Handy–Bessis bounds for the potential 0.5/r + 0.25r² (three dimensions, ℓ = 0)

A particle in three dimensions has H = ½p² + V(r), with V = 0.5/r + 0.25r² and ħ = m = 1. Its angular momentum is ℓ = 0. Bound the lowest level of this sector, E₀.

Bounds, including derived ones, are rounded outwards (lower ones down, upper ones up). Widths come from the printed numbers.

The reduced radial function u obeys −0.5u″ + Uu = Eu, with U = V, and vanishes at the origin like r. The lowest state has no node, so μₜ = ∫rᵗ Gu dr, with G = r, are the moments of a positive measure. For a test function Gh, (H − E)Gh = GR with
  R = −0.5h″ − r⁻¹h′ + (0.25r² + 0.5r⁻¹ − E)h.
At E = E₀, ∫GRu dr = 0. Taking h = rᵗ gives
  0.25μₜ₊₂ − Eμₜ + 0.5μₜ₋₁ − 0.5t(t + 1)μₜ₋₂ = 0
With μ₀ = 1, in terms of E, μ₁ and μ₋₁,
  μ₂ = 4E − 2μ₋₁
  μ₃ = −2 + 4Eμ₁ + 4μ₋₁
  μ₄ = 12 + 16E² − 2μ₁ − 8Eμ₋₁
  μ₅ = −16E + 24μ₁ + 16E²μ₁ + 4μ₋₁ + 16Eμ₋₁

Their Hankel matrix must be positive, also when weighted by r⁻¹. For instance,
  μ₂ − μ₁² = 4E − 2μ₋₁ − μ₁² ≥ 0
  μ₁μ₃ − μ₂² = −16E² − 2μ₁ + 16Eμ₋₁ + 4Eμ₁² + 4μ₁μ₋₁ − 4μ₋₁² ≥ 0
Where that fails, some h has R > 0, which the integral above forbids at E₀. At E = 1.1,
  h = r² − 10r + 26
  h′ = 2r − 10
  h″ = 2
  R = 0.25r⁴ − 2.5r³ + 5.4r² + 11.5r − 36.6 + 23r⁻¹
R is positive for r > 0, with minimum 0.33 at r ≈ 1.23. As h > 0 too, the local energy E + R/h exceeds E, and E₀ > 1.1 (Barta).
At E = 1.66,
  h = r⁴ − 10r³ + 33r² − 31r − 14.8
  h′ = 4r³ − 30r² + 66r − 31
  h″ = 12r² − 60r + 66
  R = 0.25r⁶ − 2.5r⁵ + 6.59r⁴ + 9.35r³ − 73.48r² + 127.96r − 89.932 + 23.6r⁻¹
R is positive for r > 0, with minimum 0.068 at r ≈ 2.10. Here h changes sign at r ≈ 2.96. Kept only where h < 0, so that hR < 0, the test function is a trial state of energy below E, so E₀ < 1.66.
The table has the best bounds found as more moments are used, each with an exactly checked h. Diagonalization guides the search for E. The interval's width is relative to the first excitation energy in this sector, E₁ − E₀ ≈ 1.35.

moments up to | matrix size | E₀ | width | seconds
r² | 2 | ≥ 0.74 | — | 0.02
r⁴ | 3 | ≥ 1.25 | — | 0.03
r⁶ | 4 | [1.27, 1.62] | 0.26 | 0.02
r⁸ | 5 | [1.459, 1.59] | 0.097 | 0.03
r¹⁰ | 6 | [1.492, 1.512] | 0.015 | 0.03
r¹² | 7 | [1.4969, 1.5012] | 0.0032 | 0.04
r¹⁴ | 8 | [1.50021, 1.5012] | 7.3×10⁻⁴ | 0.05
r¹⁶ | 9 | [1.50040, 1.50054] | 1.0×10⁻⁴ | 0.08
r²⁰ | 11 | [1.5004699, 1.5004746] | 3.5×10⁻⁶ | 0.1
r²⁴ | 13 | [1.50047076, 1.50047084] | 5.9×10⁻⁸ | 0.1

With moments up to r⁸: without the matrix weighted by r⁻¹, only E₀ ≥ 0.50 is found. Any positive factor may multiply both the measure and the test function, which changes the recursion. With moments up to r⁸, and factors scaled to the diagonalized state's size:

factor | E₀ | width
exp(−0.4r) | [1.486, 1.549] | 0.047
exp(−r) | [1.466, 1.508] | 0.031
exp(−3r) | [1.467, 1.516] | 0.036
exp(−0.1r²) | [1.4974, 1.523] | 0.019
exp(−0.3r²) | [1.50030, 1.500503] | 1.5×10⁻⁴
exp(−0.7r²) | ≤ 1.523 | —

With the factor exp(−0.3r²),
  R = −0.5h″ + (0.6r − r⁻¹)h′ + (0.07r² + 0.9 + 0.5r⁻¹ − E)h
  0.07μₜ₊₂ + [0.3(2t + 3) − E]μₜ + 0.5μₜ₋₁ − 0.5t(t + 1)μₜ₋₂ = 0
At E = 1.4999,
  h = r⁴ − 4.5r³ − 34r² + 150r + 301
  h′ = 4r³ − 13.5r² − 68r + 150
  h″ = 12r² − 27r − 68
  R = 0.07r⁶ − 0.315r⁵ − 0.5799r⁴ + 5.59955r³ − 11.5834r² + 10.015r − 3.5699 + 0.5r⁻¹
R is positive for r > 0, with minimum 0.072 at r ≈ 1.33. Also h > 0, so E₀ > 1.4999.
At E = 1.507,
  h = r² − 3.7r − 7
  h′ = 2r − 3.7
  h″ = 2
  R = 0.07r⁴ − 0.259r³ + 0.103r² + 0.5259r − 0.601 + 0.2r⁻¹
R is positive for r > 0, with minimum 0.010 at r ≈ 1.96. Here h changes sign at r ≈ 5.08, so E₀ < 1.507.

moments up to | E₀ with this factor | width | seconds
r² | ≥ 1.39 | — | 0.02
r⁴ | [1.40, 1.5053] | 0.078 | 0.03
r⁶ | [1.50027, 1.5046] | 0.0032 | 0.04
r⁸ | [1.50030, 1.500503] | 1.5×10⁻⁴ | 0.05
r¹⁰ | [1.50047043, 1.5004716] | 8.7×10⁻⁷ | 0.05
r¹² | [1.50047058, 1.50047090] | 2.4×10⁻⁷ | 0.06

Together, these bounds put E₀ in [1.50047076, 1.50047084].

Perturbation theory about the Coulomb potential −1/r, whose lowest state is r exp(−r), multiplies that state by 1 + h₁ + h₂ + …, with
  h₁ = (18r − 3r² − r³)/12
  h₂ = (6030r² − 1590r³ − 225r⁴ + 156r⁵ + 20r⁶)/5760
Its partial sums, of the terms as rounded, compare with the best bounds on E₀ as follows.

order | energy term | sum | (sum − nearer bound)/(E₁ − E₀)
0 and 1 | 1.75 | 1.750 | 0.18
2 | −57/64 ≈ −0.891 | 0.859 | −0.48
3 | 2103/256 ≈ 8.215 | 9.074 | 5.6
4 | ≈ −169.160 | −160.086 | −120

Let E* be the lowest level for ℓ = 1. With test functions r² exp(−0.3r²) h,
  R = −0.5h″ + (0.6r − 2r⁻¹)h′ + (0.07r² + 1.5 + 0.5r⁻¹ − E)h
  0.07μₜ₊₂ + [0.3(2t + 5) − E]μₜ + 0.5μₜ₋₁ − 0.5t(t + 3)μₜ₋₂ = 0
  μ₂ = (−150 + 100E − 50μ₋₁)/7
  μ₃ = (−50 − 210μ₁ + 100Eμ₁ + 200μ₋₁)/7
  μ₄ = (44000 − 42000E + 10000E² − 350μ₁ + 13500μ₋₁ − 5000Eμ₋₁)/49
At E = 2.0746,
  h = r⁴ − 2r³ − 55r² + 148r + 593
  h′ = 4r³ − 6r² − 110r + 148
  h″ = 12r² − 12r − 110
  R = 0.07r⁶ − 0.14r⁵ − 2.0246r⁴ + 8.4092r³ − 7.887r² − 5.7408r + 8.2622 + 0.5r⁻¹
R is positive for r > 0, with minimum 0.080 at r ≈ 1.59. Also h > 0, so E* > 2.0746.
At E = 2.1,
  h = r² − 2.7r − 10
  h′ = 2r − 2.7
  h″ = 2
  R = 0.07r⁴ − 0.189r³ − 0.1r² + 0.5r − 0.35 + 0.4r⁻¹
R is positive for r > 0, with minimum 0.058 at r ≈ 2.03. Here h changes sign at r ≈ 4.79, so E* < 2.1.
Moments up to r¹² put E* in [2.07555262, 2.07555271], and E* − E₀ in [0.57508178, 0.57508195].